Raising a lower bound with dressed operators: one C≡O bond of Co(CO)₄⁺ with its Co–C8 bond stretched to 2.55 Å

Co(CO)₄⁺, tetrahedral at the metal, with its Co–C8 bond stretched from 1.79 to 2.55 Å. Bond lengths in Å: C8–O9 1.15. We keep 6 electrons in 6 localized RHF/6-31G orbitals, and freeze the other 76. Filled in the mean field: 1 = σ(C8–O9), 2 = πz(C8–O9), 3 = πx(C8–O9). Empty: 4 = π*(C8–O9), 5 = πz*(C8–O9), 6 = σ*(C8–O9).

Let a_p and b_p remove an up and a down electron from orbital p, and E_pq = a_p†a_q + b_p†b_q. Then H = Σ h_pq E_pq + ½ Σ (pq|rs) (E_pq E_rs − δ_qr E_ps) is defined by these rounded integrals, with h_pq = h_qp and (pq|rs) = (qp|rs) = (rs|pq). Any others are set to zero. That can drop small repulsion integrals, apart from their mean field, which we add to h. With that and the rounding, this H is only a model of the active space. Energies are in millihartree.
h11 = −5088, h22 = −3824, h33 = −3819, h44 = −3029, h55 = −3017, h66 = −2992, h16 = 472, h25 = 452, h34 = 456
(11|11) = 941, (11|22) = 669, (11|33) = 667, (11|44) = 583, (11|55) = 581, (11|66) = 767, (22|22) = 630, (22|33) = 576, (22|44) = 491, (22|55) = 524, (22|66) = 587, (33|33) = 627, (33|44) = 526, (33|55) = 489, (33|66) = 586, (44|44) = 568, (44|55) = 520, (44|66) = 566, (55|55) = 566, (55|66) = 564, (66|66) = 692
(12|12) = 83, (13|13) = 83, (14|14) = 27, (15|15) = 27, (16|16) = 166, (23|23) = 26, (24|24) = 14, (25|25) = 151, (26|26) = 33, (34|34) = 153, (35|35) = 14, (36|36) = 32, (45|45) = 24, (46|46) = 42, (56|56) = 42
(11|16) = −109, (11|25) = −77, (11|34) = −78, (22|16) = −99, (22|25) = −118, (22|34) = −101, (33|16) = −98, (33|25) = −99, (33|34) = −117, (44|16) = 7, (44|25) = 10, (44|34) = 18, (55|16) = 8, (55|25) = 20, (55|34) = 12, (66|16) = −54, (66|25) = −33, (66|34) = −34
(12|15) = −10, (12|26) = −15, (12|56) = 50, (13|14) = −10, (13|36) = −15, (13|46) = 50, (14|36) = 28, (14|46) = 6, (15|26) = 28, (15|56) = 6, (16|25) = 120, (16|34) = 121, (23|24) = −9, (23|35) = −8, (23|45) = 18, (24|35) = 14, (24|45) = 4, (25|34) = 123, (35|45) = 4

E₀ is the lowest energy of this finite-basis H for 6 electrons with total spin 0. ⟨H⟩ is linear in the moments γ_pq = ⟨E_pq⟩ and Γ(pq|rs) = ⟨E_pq E_rs⟩ − δ_qr γ_ps, the spin-free one- and two-electron reduced density matrices (RDMs). As H is real, we can take the state to be real, with γ_pq = γ_qp and Γ(pq|rs) = Γ(rs|pq) = Γ(qp|sr). Minimizing ⟨H⟩ over all values of the moments that meet a chosen set of necessary conditions is a semidefinite program, and gives a lower bound (the variational 2-RDM method, or bootstrap).

Our operators are the excitations E_pq, the triplet excitations M_pq = √6 b_p†a_q, the singlet pairs S_pq = b_q a_p + b_p a_q, the triplet pairs T_pq = √6 a_q a_p, the hole pairs S† and T†, and c_p = √2 a_p and c†. The square roots only clear fractions. Averaging a state over all directions of its spin leaves γ and Γ unchanged, so we always do so, for trial states too. Then γ and Γ determine the averages of our operators' products, through ⟨a_p†a_q⟩ = γ_pq/2, ⟨a_p†b_r†b_s a_q⟩ = [2Γ(pq|rs) + Γ(ps|rq)]/6 and ⟨a_p†a_r†a_s a_q⟩ = [Γ(pq|rs) − Γ(ps|rq)]/6, and the same with a and b exchanged.

The N-representability conditions that we impose are:
- Sum rules, two for the number of electrons and one for the total spin: Σ γ_pp = 6, Σ_r Γ(pq|rr) = 5γ_pq and Σ_r Γ(pr|rq) = −γ_pq.
- The square O†O has ⟨O†O⟩ ≥ 0 for every real combination O of the operators in a chosen basis, so that their moment matrix ⟨A†B⟩ is positive semidefinite. It has a block for each type of operator, and the constant 1 counts as type E. Complete blocks give the P (S, T), Q (S†, T†) and G (E, M) conditions.

For a cubic operator O, the three-body terms cancel in the anticommutator {O†, O} = O†O + OO†, which we take as its square. So ⟨{O†, O}⟩ ≥ 0 is one more condition on the same moments (Erdahl). Cubic operators in the basis get blocks of their own, with entries ⟨{A†, B}⟩. The blocks Ec and Ma hold the products E_pq c_r (spin 1/2) and M_pq a_r (spin 3/2), and if complete they give the T2 condition. Sc and Ta hold S_pq c_r (spin 1/2) and T_pq a_r (spin 3/2), and give T1. Not all are independent, as S_pq c_r + S_qr c_p + S_rp c_q = 0.

This H is small enough to diagonalize, so we do that first. To make a trial state, we take the main kets of the exact lowest state, and optimize and round their amplitudes. This trial state, which we don't normalize, gives an upper bound. In its kets, pq creates the singlet pair a_p†b_q† + a_q†b_p†, and pp creates a_p†b_p†.
ψ = 1000|11 22 33⟩ − 125|11 22 44⟩ − 124|11 33 55⟩ − 60|11 25 34⟩ − 41|22 33 66⟩ + 35|11 25 33⟩ + 33|11 22 34⟩ + 24|11 23 45⟩ − 22|16 22 34⟩ − 22|16 25 33⟩ + 19|11 44 55⟩ + 18|12 33 56⟩ + 18|13 22 46⟩ + 17|11 25 44⟩ + 17|11 34 55⟩ − 14|11 22 66⟩ − 14|11 33 66⟩ − 13|11 22 55⟩ − 13|11 33 44⟩ − 8|22 33 44⟩ − 8|22 33 55⟩ + 8|22 44 66⟩ + 7|16 25 44⟩ + 7|16 34 55⟩ + 7|33 55 66⟩ + 6|16 22 44⟩ + 6|16 33 55⟩ − 6|16 44 55⟩ + 5|25 34 66⟩ − 4|16 22 33⟩ − 3|25 44 66⟩ − 3|34 55 66⟩ − 2|12 44 56⟩ − 2|13 46 55⟩ − 2|16 23 45⟩ − |12 34 56⟩ − |13 25 46⟩
Its energy is U ≈ −16110.354, and its correlation energy, counted from its first ket, is 110. The orbitals hold 1.99, 1.94, 1.94, 0.06, 0.06 and 0.01 electrons. By the gap we mean U minus the lower bound, and by a gain or loss a rise or fall of the lower bound. We also use E₀ to judge our progress and decide when to stop.

We start with every linear and quadratic operator in the basis. The bound is then −16114.90.

The solver's cost grows with the size of the moment matrix, so here we add dressed operators: fixed combinations of up to 7 terms, each of which takes only one row. To find candidates, we take the matrix that each cubic block would have if it were complete, as 1 − θ times its value at the minimizer plus θ times its value in ψ. We search it for small submatrices with a negative eigenvalue, and round the lowest eigenvectors of the most promising. There are three ways to use each: imposing only its own square, adding it to the basis as one operator, so that it can mix with the others in its block, and adding each of its terms separately. Each way includes the one before. At each step we try each candidate as one operator, and keep the one that gains most. Afterwards we compare the three ways for the winner and a random sample of the others. Choices are made before rounding, and ties or very near ties are broken arbitrarily. Gains, losses and computed bounds follow from the rounded gaps, so a very small gain or loss shows as zero. Moments, matrix entries, weights and other diagnostics are each rounded from unrounded values, so they can disagree in the last digits, or show as zero when small. Numbers are computed in floating point unless they are called proved. Proved bounds are rounded outwards, and the windows between them come from the printed numbers, as do percentages. By the minimizer we mean the optimal moments, taken near their analytic centre if they aren't unique.

The dual solution is a certificate: it writes ⟨H⟩ as the bound plus nonnegative terms, such as weighted squares. A term's slack is its value in ψ, so the slacks add up to the gap and show where the bound, or ψ, falls short. In a tight certificate, an operator's square can therefore have a large weight only if the operator nearly annihilates ψ. A certificate's split into squares isn't unique, so squares that we quote in different places can come from different splits. If a square averages to −v at the minimizer, forcing it up to zero should raise the bound by about kv²/2, where k is its stiffness. A new operator often gains more than that, since it allows other squares too. One extra solve gives the stiffness of every square: 1/k = gᵀ(∇²Φ)⁻¹g, where g is the gradient of that average with respect to the independent moments, and Φ = −μ Σ log det is the interior-point solver's barrier, summed over the blocks and scalar inequalities, at the central path's point with μ = gap/200.

Step 1. The gap is 4.55. We try 14 candidates, and show 6.
Slack in each block or other part of the certificate, leaving out any that rounds to zero: E 3.47, M 0.41, S 0.11, S† 0.11, T 0.06, T† 0.39.
Terms with most slack, taking at most one from each block: the square of E34 + 0.99 E25 + 0.78 E16 + 0.32 E55 + … with weight 169 has 1.8; the square of T16† + 0.47 T25† + 0.46 T34† with weight 211 has 0.39.
The minimizer has γ22 = 1.931 (1.939 in ψ) and Γ(22|44) = 0.108 (0.095 in ψ). For A = M21a6, B = M23a4 and C = M61a2,
⟨{A†, A}⟩ = 3γ22 − 2Γ(11|22) + Γ(11|66) − Γ(12|21) − Γ(16|61) − 2Γ(22|66) − Γ(26|62) = 0.0024
⟨{A†, B}⟩ = Γ(13|64) − Γ(14|63) = −0.0035, ⟨{B†, B}⟩ = 3γ22 − 2Γ(22|33) − 2Γ(22|44) − Γ(23|32) − Γ(24|42) + Γ(33|44) − Γ(34|43) = 0.0012
⟨{A†, C}⟩ = −3Γ(26|26) = 0.10, ⟨{B†, C}⟩ = 0, ⟨{C†, C}⟩ = 3γ66 + Γ(11|22) − 2Γ(11|66) − Γ(12|21) − Γ(16|61) − 2Γ(22|66) − Γ(26|62) = 5.75
So O = A + 0.9B − 0.02C has ⟨{O†, O}⟩ = −0.0046, against 0.0027 in ψ.
θ | O | ⟨{O†, O}⟩ | in ψ | k | kv²/2 | gain from its square | as one operator | as separate terms
0 | E41c6 + 0.9 E42c5 + 0.2 E32c2 − 0.2 E46c1 − 0.03 E42c2 | −0.0022 | 0.0070 | 4400 | 0.01 | 0.01 | 0.01 | 0.01
0 | M54a5 + 0.9 M33a4 + 0.9 M64a6 + 0.8 M22a4 + 0.8 M23a5 − 0.04 M24a5 | −0.012 | 0.015 | 280 | 0.02 | 0.04 | 0.04 | 0.06
0 | M21a6 + 0.9 M23a4 − 0.02 M61a2 | −0.0046 | 0.0027 | 3000 | 0.03 | 0.02 | 0.02 | 0.02
0.7 | M31a6 + 0.8 M32a5 + 0.2 M33a4 − 0.03 M54a5 − 0.01 M61a3 | −0.0043 | 0.00086 | 4800 | 0.04 | 0.04 | 0.04 | 0.04
0.7 | M31a6 + 0.9 M32a5 + 0.4 M33a4 | −0.0039 | 0.00094 | 4900 | 0.04 | 0.03 | 0.03 | 0.03
0.7 | S66c1 − 0.2 S26c5 − 0.2 S36c4 + 0.2 S46c3 + 0.2 S56c2 + 0.01 S22c1 + 0.01 S33c1 | −0.0048 | 0.00031 | 16000 | 0.18 | 0.20 | 0.20 | 0.22
We keep S66c1 − 0.2 S26c5 − 0.2 S36c4 + 0.2 S46c3 + 0.2 S56c2 + 0.01 S22c1 + 0.01 S33c1. To see why S66c1 and S33c1 go together, note that S66c1|11 22 66⟩ = S33c1|11 22 33⟩. These kets have amplitudes −14 and 1000 in ψ, so they cancel in S66c1 + 0.014 S33c1. Its square averages to 0.0024 in ψ, against 0.0039 for S66c1 alone.

Step 2. The gap is 4.35. We try 15 candidates, and show 5.
The minimizer has Γ(11|33) = 3.840 (3.857 in ψ) and Γ(22|33) = 3.756 (3.783 in ψ). For A = T13a6 and B = T23a5,
⟨{A†, A}⟩ = 6 − 3γ11 − 3γ33 − 3γ66 + Γ(11|33) + Γ(11|66) − Γ(13|31) − Γ(16|61) + Γ(33|66) − Γ(36|63) = 0.0006
⟨{A†, B}⟩ = Γ(12|65) − Γ(15|62) = −0.0029, ⟨{B†, B}⟩ = 6 − 3γ22 − 3γ33 − 3γ55 + Γ(22|33) + Γ(22|55) − Γ(23|32) − Γ(25|52) + Γ(33|55) − Γ(35|53) = 0.0030
So O = A + 0.7B has ⟨{O†, O}⟩ = −0.0020, against 0.00092 in ψ.
θ | O | ⟨{O†, O}⟩ | in ψ | k | kv²/2 | gain from its square | as one operator | as separate terms
0.7 | M23a4 + 0.9 M21a6 + 0.4 M22a5 − 0.006 M61a2 | −0.0038 | 0.00091 | 3700 | 0.03 | 0.01 | 0.01 | 0.01
0 | M61a6 − 0.2 M43a6 − 0.2 M52a6 − 0.1 M22a6 − 0.1 M33a6 | −0.0038 | 0.0040 | 21000 | 0.15 | 0.16 | 0.16 | 0.30
0 | S45c3 + 0.5 S44c2 | −0.0023 | 0.0023 | 4200 | 0.01 | 0.00 | 0.00 | 0.00
0.7 | T13a6 + T23a5 | −0.0022 | 0.00072 | 7800 | 0.02 | 0.02 | 0.02 | 0.02
0 | T13a6 + 0.7 T23a5 | −0.0020 | 0.00092 | 13000 | 0.03 | 0.02 | 0.02 | 0.02
We keep M61a6 − 0.2 M43a6 − 0.2 M52a6 − 0.1 M22a6 − 0.1 M33a6. Since M52a6 takes an electron from the nearly empty σ*(C8–O9), and its adjoint takes an electron from the nearly empty πz*(C8–O9), both nearly annihilate ψ, and its square averages to only 0.12 there.

Step 3. The gap is 4.19. We try 16 candidates, and show 6.
The minimizer has γ44 = 0.069 (0.061 in ψ) and γ55 = 0.068 (0.060 in ψ). For A = S45c2, B = S44c3, C = S46c1 and D = S55c3,
⟨{A†, A}⟩ = 4 − 2γ22 − 2γ44 − 2γ55 + Γ(22|44) + Γ(22|55) + 2Γ(44|55) + 2Γ(45|54) = 0.0643
⟨{A†, B}⟩ = 2Γ(23|54) = −0.0079, ⟨{B†, B}⟩ = 8 − 4γ33 − 8γ44 + 4Γ(33|44) + 4Γ(44|44) = 0.0023
⟨{A†, C}⟩ = Γ(12|65) = −0.0036, ⟨{B†, C}⟩ = 2Γ(13|64) = −0.0067, ⟨{C†, C}⟩ = 4 − 2γ11 − 2γ44 − 2γ66 + Γ(11|44) + Γ(11|66) + 2Γ(44|66) + 2Γ(46|64) = 0.019
⟨{A†, D}⟩ = 2Γ(23|45) = −0.1413, ⟨{B†, D}⟩ = 4Γ(45|45) = 0.0150, ⟨{C†, D}⟩ = 0, ⟨{D†, D}⟩ = 8 − 4γ33 − 8γ55 + 4Γ(33|55) + 4Γ(55|55) = 0.307
So O = A + 0.9B + 0.5C + 0.4D has ⟨{O†, O}⟩ = −0.0061, against 0.0021 in ψ.
θ | O | ⟨{O†, O}⟩ | in ψ | k | kv²/2 | gain from its square | as one operator | as separate terms
0 | M54a5 + 0.9 M33a4 + 0.9 M64a6 + 0.7 M22a4 + 0.7 M23a5 − 0.5 M42a5 − 0.04 M24a5 | −0.014 | 0.018 | 220 | 0.02 | 0.04 | 0.04 | 0.08
0 | M41a6 + 0.8 M43a4 + 0.7 M42a5 − 0.1 M52a4 | −0.0038 | 0.0013 | 12000 | 0.09 | 0.09 | 0.09 | 0.13
0 | S44c3 + S45c2 − 0.5 S35c2 + 0.4 S46c1 + 0.4 S55c3 | −0.0088 | 0.0044 | 770 | 0.03 | 0.02 | 0.02 | 0.05
0.7 | S45c2 + 0.9 S44c3 + 0.5 S46c1 − 0.4 S14c6 − 0.3 S24c5 + 0.3 S55c3 | −0.0053 | 0.00056 | 2600 | 0.04 | 0.02 | 0.02 | 0.08
0 | S45c2 + 0.9 S44c3 + 0.5 S46c1 + 0.4 S55c3 | −0.0061 | 0.0021 | 2000 | 0.04 | 0.02 | 0.02 | 0.02
0 | T12a6 − 0.8 T23a4 | −0.0017 | 0.00081 | 8100 | 0.01 | 0.01 | 0.01 | 0.01
We keep M41a6 + 0.8 M43a4 + 0.7 M42a5 − 0.1 M52a4. Since M42a5 takes an electron from the nearly empty πz*(C8–O9), and its adjoint takes an electron from the nearly empty π*(C8–O9), both nearly annihilate ψ, and its square averages to only 0.0041 there.

Step 4. The gap is 4.10. We try 15 candidates, and show 6.
The minimizer has Γ(22|44) = 0.108 (0.095 in ψ) and Γ(24|54) = −0.0029 (−0.0004 in ψ; coefficient 8 in ⟨H⟩). For A = M42a5, B = M54a5, C = M23a5 and D = M64a6,
⟨{A†, A}⟩ = 3γ44 − 2Γ(22|44) + Γ(22|55) − Γ(24|42) − Γ(25|52) − 2Γ(44|55) − Γ(45|54) = 0.0006
⟨{A†, B}⟩ = −3Γ(24|54) = 0.0088, ⟨{B†, B}⟩ = 3γ55 − Γ(44|55) − 2Γ(45|54) − 3Γ(55|55) = 0.0621
⟨{A†, C}⟩ = −3Γ(23|24) = −0.0079, ⟨{B†, C}⟩ = −Γ(23|45) − 2Γ(25|43) = −0.1147, ⟨{C†, C}⟩ = 3γ22 − 2Γ(22|33) − 2Γ(22|55) − Γ(23|32) − Γ(25|52) + Γ(33|55) − Γ(35|53) = 0.232
⟨{A†, D}⟩ = 0, ⟨{B†, D}⟩ = −Γ(55|66) − 2Γ(56|65) = −0.0081, ⟨{C†, D}⟩ = 0, ⟨{D†, D}⟩ = 3γ66 − Γ(44|66) − 2Γ(46|64) − 3Γ(66|66) = 0.017
So O = A − 0.8B − 0.3C − 0.3D has ⟨{O†, O}⟩ = −0.0055, against 0.010 in ψ.
θ | O | ⟨{O†, O}⟩ | in ψ | k | kv²/2 | gain from its square | as one operator | as separate terms
0 | M42a5 − 0.8 M54a5 − 0.3 M23a5 − 0.3 M64a6 | −0.0055 | 0.010 | 490 | 0.01 | 0.00 | 0.03 | 0.04
0.7 | M42a5 + 0.6 M41a6 + 0.3 M43a4 − 0.14 M54a5 − 0.06 M23a5 + 0.03 M52a4 | −0.0044 | 0.0010 | 3200 | 0.03 | 0.04 | 0.05 | 0.06
0.7 | S55c2 + 0.3 S56c1 − 0.1 S15c6 − 0.1 S24c3 − 0.1 S44c2 | −0.0068 | 0.0010 | 1500 | 0.03 | 0.03 | 0.03 | 0.03
0.7 | S55c2 + 0.3 S56c1 − 0.1 S44c2 | −0.0061 | 0.0010 | 1500 | 0.03 | 0.02 | 0.02 | 0.03
0 | S55c2 + 0.3 S35c4 + 0.3 S56c1 | −0.0056 | 0.0023 | 1700 | 0.03 | 0.02 | 0.02 | 0.03
0.7 | T23a5 + 0.9 T13a6 | −0.0037 | 0.00060 | 5300 | 0.04 | 0.02 | 0.02 | 0.02
We keep M42a5 + 0.6 M41a6 + 0.3 M43a4 − 0.14 M54a5 − 0.06 M23a5 + 0.03 M52a4.

Step 5. The gap is 4.05. We try 14 candidates, and show 4.
The minimizer has γ55 = 0.068 (0.060 in ψ). For A = S55c2, B = S34c2, C = S33c5 and D = S16c5,
⟨{A†, A}⟩ = 8 − 4γ22 − 8γ55 + 4Γ(22|55) + 4Γ(55|55) = 0.0027
⟨{A†, B}⟩ = 4Γ(35|45) = −0.0122, ⟨{B†, B}⟩ = 4 − 2γ22 − 2γ33 − 2γ44 + Γ(22|33) + Γ(22|44) + 2Γ(33|44) + 2Γ(34|43) = 0.112
⟨{A†, C}⟩ = −4Γ(23|53) = −0.0089, ⟨{B†, C}⟩ = 2Γ(25|43) = 0.1817, ⟨{C†, C}⟩ = 8 − 8γ33 − 4γ55 + 4Γ(33|33) + 4Γ(33|55) = 0.308
⟨{A†, D}⟩ = −2Γ(12|65) − 2Γ(15|62) = 0.007, ⟨{B†, D}⟩ = 0, ⟨{C†, D}⟩ = 4Γ(13|63) = −0.005, ⟨{D†, D}⟩ = 4 − 2γ11 − 2γ55 − 2γ66 + Γ(11|55) + 2Γ(11|66) + 2Γ(16|61) + Γ(55|66) = 0.03
So O = A + 0.7B − 0.4C − 0.2D has ⟨{O†, O}⟩ = −0.0073, against 0.0061 in ψ.
θ | O | ⟨{O†, O}⟩ | in ψ | k | kv²/2 | gain from its square | as one operator | as separate terms
0 | M53a4 + 0.9 M44a5 − 0.7 M32a4 − 0.6 M33a5 − 0.5 M65a6 − 0.2 M42a4 − 0.03 M34a5 | −0.013 | 0.015 | 150 | 0.01 | 0.00 | 0.00 | 0.02
0.7 | M51a6 + M53a4 + 0.5 M52a5 + 0.2 M44a5 − 0.1 M32a4 | −0.0050 | 0.0014 | 2800 | 0.04 | 0.02 | 0.02 | 0.04
0 | S55c2 + 0.7 S34c2 − 0.4 S33c5 − 0.2 S16c5 | −0.0073 | 0.0061 | 430 | 0.01 | 0.00 | 0.00 | 0.00
0 | S55c2 + 0.6 S34c2 − 0.3 S33c5 − 0.2 S16c5 + 0.2 S45c3 | −0.0087 | 0.0046 | 500 | 0.02 | 0.01 | 0.01 | 0.01
We keep M51a6 + M53a4 + 0.5 M52a5 + 0.2 M44a5 − 0.1 M32a4.

Step 6. The gap is 4.03. We try 13 candidates, and show 5.
The minimizer has γ44 = 0.068 (0.061 in ψ) and γ55 = 0.068 (0.060 in ψ). For A = T14a6 and B = T24a5,
⟨{A†, A}⟩ = 6 − 3γ11 − 3γ44 − 3γ66 + Γ(11|44) + Γ(11|66) − Γ(14|41) − Γ(16|61) + Γ(44|66) − Γ(46|64) = 0.0020
⟨{A†, B}⟩ = Γ(12|65) − Γ(15|62) = −0.0030, ⟨{B†, B}⟩ = 6 − 3γ22 − 3γ44 − 3γ55 + Γ(22|44) + Γ(22|55) − Γ(24|42) − Γ(25|52) + Γ(44|55) − Γ(45|54) = 0.0018
So O = A + B has ⟨{O†, O}⟩ = −0.0022, against 0.00072 in ψ.
θ | O | ⟨{O†, O}⟩ | in ψ | k | kv²/2 | gain from its square | as one operator | as separate terms
0.7 | M51a6 + 0.7 M53a4 + 0.5 M52a5 − 0.45 M42a4 − 0.34 M43a5 − 0.14 M62a6 | −0.0032 | 0.0011 | 3700 | 0.02 | 0.04 | 0.05 | 0.06
0.7 | S46c1 + 0.72 S45c2 + 0.4 S44c3 + 0.26 S55c3 + 0.2 S13c6 + 0.17 S66c3 − 0.02 S11c3 | −0.0038 | 0.0010 | 5700 | 0.04 | 0.08 | 0.08 | 0.10
0 | S16c2 + S34c2 − 0.8 S22c5 − 0.5 S33c5 − 0.2 S11c5 | −0.0060 | 0.011 | 580 | 0.01 | 0.02 | 0.02 | 0.02
0 | T13a6 + T23a5 | −0.0022 | 0.00072 | 4200 | 0.01 | 0.00 | 0.00 | 0.00
0 | T14a6 + T24a5 | −0.0022 | 0.00072 | 4200 | 0.01 | 0.00 | 0.00 | 0.00
We keep S46c1 + 0.72 S45c2 + 0.4 S44c3 + 0.26 S55c3 + 0.2 S13c6 + 0.17 S66c3 − 0.02 S11c3.

Step 7. The gap is 3.95. We try 12 candidates, and show 5.
The minimizer has Γ(22|33) = 3.756 (3.783 in ψ) and Γ(11|22) = 3.842 (3.858 in ψ). For A = T12a6 and B = T23a4,
⟨{A†, A}⟩ = 6 − 3γ11 − 3γ22 − 3γ66 + Γ(11|22) + Γ(11|66) − Γ(12|21) − Γ(16|61) + Γ(22|66) − Γ(26|62) = 0.0004
⟨{A†, B}⟩ = −Γ(13|64) + Γ(14|63) = 0.0029, ⟨{B†, B}⟩ = 6 − 3γ22 − 3γ33 − 3γ44 + Γ(22|33) + Γ(22|44) − Γ(23|32) − Γ(24|42) + Γ(33|44) − Γ(34|43) = 0.0017
So O = A − 0.8B has ⟨{O†, O}⟩ = −0.0032, against 0.00081 in ψ.
θ | O | ⟨{O†, O}⟩ | in ψ | k | kv²/2 | gain from its square | as one operator | as separate terms
0 | M61a6 − 0.1 M43a6 − 0.1 M52a6 | −0.0013 | 0.0027 | 26000 | 0.02 | 0.02 | 0.09 | 0.09
0 | S44c3 + 0.5 S24c5 − 0.2 S16c4 | −0.0037 | 0.0030 | 1700 | 0.01 | 0.01 | 0.01 | 0.01
0.7 | S44c3 + 0.3 S46c1 − 0.2 S14c6 − 0.1 S55c3 | −0.0033 | 0.00083 | 2100 | 0.01 | 0.01 | 0.01 | 0.02
0 | T12a6 − 0.8 T23a4 | −0.0032 | 0.00081 | 5800 | 0.03 | 0.02 | 0.02 | 0.02
0.7 | T12a6 − T23a4 | −0.0038 | 0.00072 | 4100 | 0.03 | 0.02 | 0.02 | 0.02
We keep M61a6 − 0.1 M43a6 − 0.1 M52a6.

Step 8. The gap is 3.86. We try 12 candidates, and show 6.
The minimizer has γ44 = 0.067 (0.061 in ψ). For A = S44c3, B = S16c4 and C = S25c4,
⟨{A†, A}⟩ = 8 − 4γ33 − 8γ44 + 4Γ(33|44) + 4Γ(44|44) = 0.0004
⟨{A†, B}⟩ = −2Γ(13|64) − 2Γ(14|63) = 0.005, ⟨{B†, B}⟩ = 4 − 2γ11 − 2γ44 − 2γ66 + Γ(11|44) + 2Γ(11|66) + 2Γ(16|61) + Γ(44|66) = 0.03
⟨{A†, C}⟩ = −2Γ(23|54) − 2Γ(24|53) = 0.020, ⟨{B†, C}⟩ = 2Γ(12|65) + 2Γ(15|62) = −0.008, ⟨{C†, C}⟩ = 4 − 2γ22 − 2γ44 − 2γ55 + Γ(22|44) + 2Γ(22|55) + 2Γ(25|52) + Γ(44|55) = 0.11
So O = A − 0.2B − 0.2C has ⟨{O†, O}⟩ = −0.0046, against 0.0019 in ψ.
θ | O | ⟨{O†, O}⟩ | in ψ | k | kv²/2 | gain from its square | as one operator | as separate terms
0 | E41c6 + 0.7 E42c5 + 0.6 E32c2 + 0.46 E45c2 + 0.1 E31c1 + 0.05 E43c4 − 0.02 E42c2 | −0.00052 | 0.0055 | 4900 | <0.01 | 0.00 | 0.00 | 0.00
0 | M23a4 + M44a5 − 0.9 M65a6 + 0.7 M21a6 − 0.4 M32a4 − 0.1 M12a6 − 0.02 M34a5 | −0.0095 | 0.0070 | 800 | 0.04 | 0.05 | 0.06 | 0.08
0 | S44c3 − 0.2 S25c4 + 0.2 S46c1 | −0.0047 | 0.0017 | 1900 | 0.02 | 0.03 | 0.03 | 0.04
0 | S44c3 − 0.2 S16c4 − 0.2 S25c4 | −0.0046 | 0.0019 | 1800 | 0.02 | 0.03 | 0.03 | 0.04
0 | T12a6 − 0.8 T23a4 | −0.0025 | 0.00081 | 5600 | 0.02 | 0.02 | 0.02 | 0.02
0 | T34a5 − 0.8 T15a6 | −0.0025 | 0.00081 | 5600 | 0.02 | 0.02 | 0.02 | 0.02
We keep M23a4 + M44a5 − 0.9 M65a6 + 0.7 M21a6 − 0.4 M32a4 − 0.1 M12a6 − 0.02 M34a5.

Step 9. The gap is 3.80. We try 8 candidates, and show 5.
The minimizer has Γ(24|42) = −0.063 (−0.055 in ψ; coefficient 14 in ⟨H⟩). For A = M22a5, B = M65a6 and C = M44a5,
⟨{A†, A}⟩ = 3γ22 − 3Γ(22|22) − Γ(22|55) − 2Γ(25|52) = 0.0089
⟨{A†, B}⟩ = Γ(22|66) + 2Γ(26|62) = −0.0068, ⟨{B†, B}⟩ = 3γ66 − Γ(55|66) − 2Γ(56|65) − 3Γ(66|66) = 0.019
⟨{A†, C}⟩ = −Γ(22|44) − 2Γ(24|42) = 0.0204, ⟨{B†, C}⟩ = Γ(44|66) + 2Γ(46|64) = 0.0095, ⟨{C†, C}⟩ = 3γ44 − 3Γ(44|44) − Γ(44|55) − 2Γ(45|54) = 0.066
So O = A + 0.5B − 0.4C has ⟨{O†, O}⟩ = −0.0027, against 0.0047 in ψ.
θ | O | ⟨{O†, O}⟩ | in ψ | k | kv²/2 | gain from its square | as one operator | as separate terms
0 | M22a3 + 0.8 M11a3 + 0.8 M52a4 − 0.5 M41a6 + 0.5 M53a5 + 0.4 M43a4 + 0.03 M52a3 | −0.0087 | 0.0090 | 760 | 0.03 | 0.04 | 0.06 | 0.08
0 | M22a3 + 0.6 M11a3 − 0.6 M41a6 + 0.5 M52a4 + 0.02 M52a3 | −0.0040 | 0.0057 | 2900 | 0.02 | 0.03 | 0.05 | 0.06
0 | M22a5 − 0.4 M44a5 + 0.4 M65a6 + 0.01 M34a5 + 0.01 M61a2 | −0.0043 | 0.0031 | 1600 | 0.01 | 0.02 | 0.03 | 0.04
0 | M22a5 + 0.5 M65a6 − 0.4 M44a5 + 0.01 M34a5 | −0.0038 | 0.0038 | 1500 | 0.01 | 0.01 | 0.03 | 0.03
0 | M22a5 + 0.5 M65a6 − 0.4 M44a5 | −0.0027 | 0.0047 | 1500 | 0.01 | 0.01 | 0.02 | 0.03
We keep M22a3 + 0.8 M11a3 + 0.8 M52a4 − 0.5 M41a6 + 0.5 M53a5 + 0.4 M43a4 + 0.03 M52a3.

With 9 dressed operators, the bound is −16114.09 and the gap is 3.74. We stop here, because our limited search finds no candidate that gains much, though a wider one might. The operators' squares alone would leave a gap of 3.85, and their separate terms (39 operators) would leave 3.64.
For comparison, a greedy search with up to 9 plain operators, which also adds many operators at once and prunes them, picks these, with the gap after each: T12a6, T13a6, T23a4 and T23a5 → 4.26. It takes two more steps, to a gap of 4.15 with 9 operators added in all, but we undo them because they gain less per operator than this search's threshold for a last step, about 1.5% of the gap. For the dressed operators the threshold was 0.5%, so the comparison isn't on equal terms.

Completing every cubic block would leave a gap of 0.745.

The sum-of-squares certificate for the conditions that we chose, rounded to rational numbers and verified in exact arithmetic, proves E₀ ≥ −16114.10. These are some of its main squares:
weight | operator | slack
684 | E16 + 0.2 E34 + 0.2 E25 + 0.12 E43 + … | 0.35
148 | E34 + 0.92 E25 + 0.26 E43 + 0.41 + … | 1.46
133 | M16 + 0.28 M34 + 0.26 M25 − 0.11 M55 + … | 0.09
98 | S11† + 0.37 S33† + 0.35 S22† − 0.09 S34† + … | 0.06
36 | E32 + 0.97 E45 − 0.95 E23 − 0.92 E54 + … | 0.01
20 | M25 + 0.82 M34 − 0.34 M55 − 0.31 M44 + … | 0.06
Note that E16|16 22 34⟩ = 2 E43|11 22 33⟩ and E16|13 22 46⟩ = −E43|11 22 33⟩. In ψ, |16 22 34⟩, |13 22 46⟩ and |11 22 33⟩ have amplitudes −22, 18 and 1000, so they cancel in E16 + 0.062 E43. Its square averages to 0.012 in ψ, against 0.019 for E16 alone.

With the trial state, we have proved −16114.10 ≤ E₀ ≤ −16110.35, a window of 3.75, or 3.4% of ψ's correlation energy. Our earlier diagonalization gave E₀ ≈ −16110.45, so the lower bound is off by 3.65 and the upper by 0.10.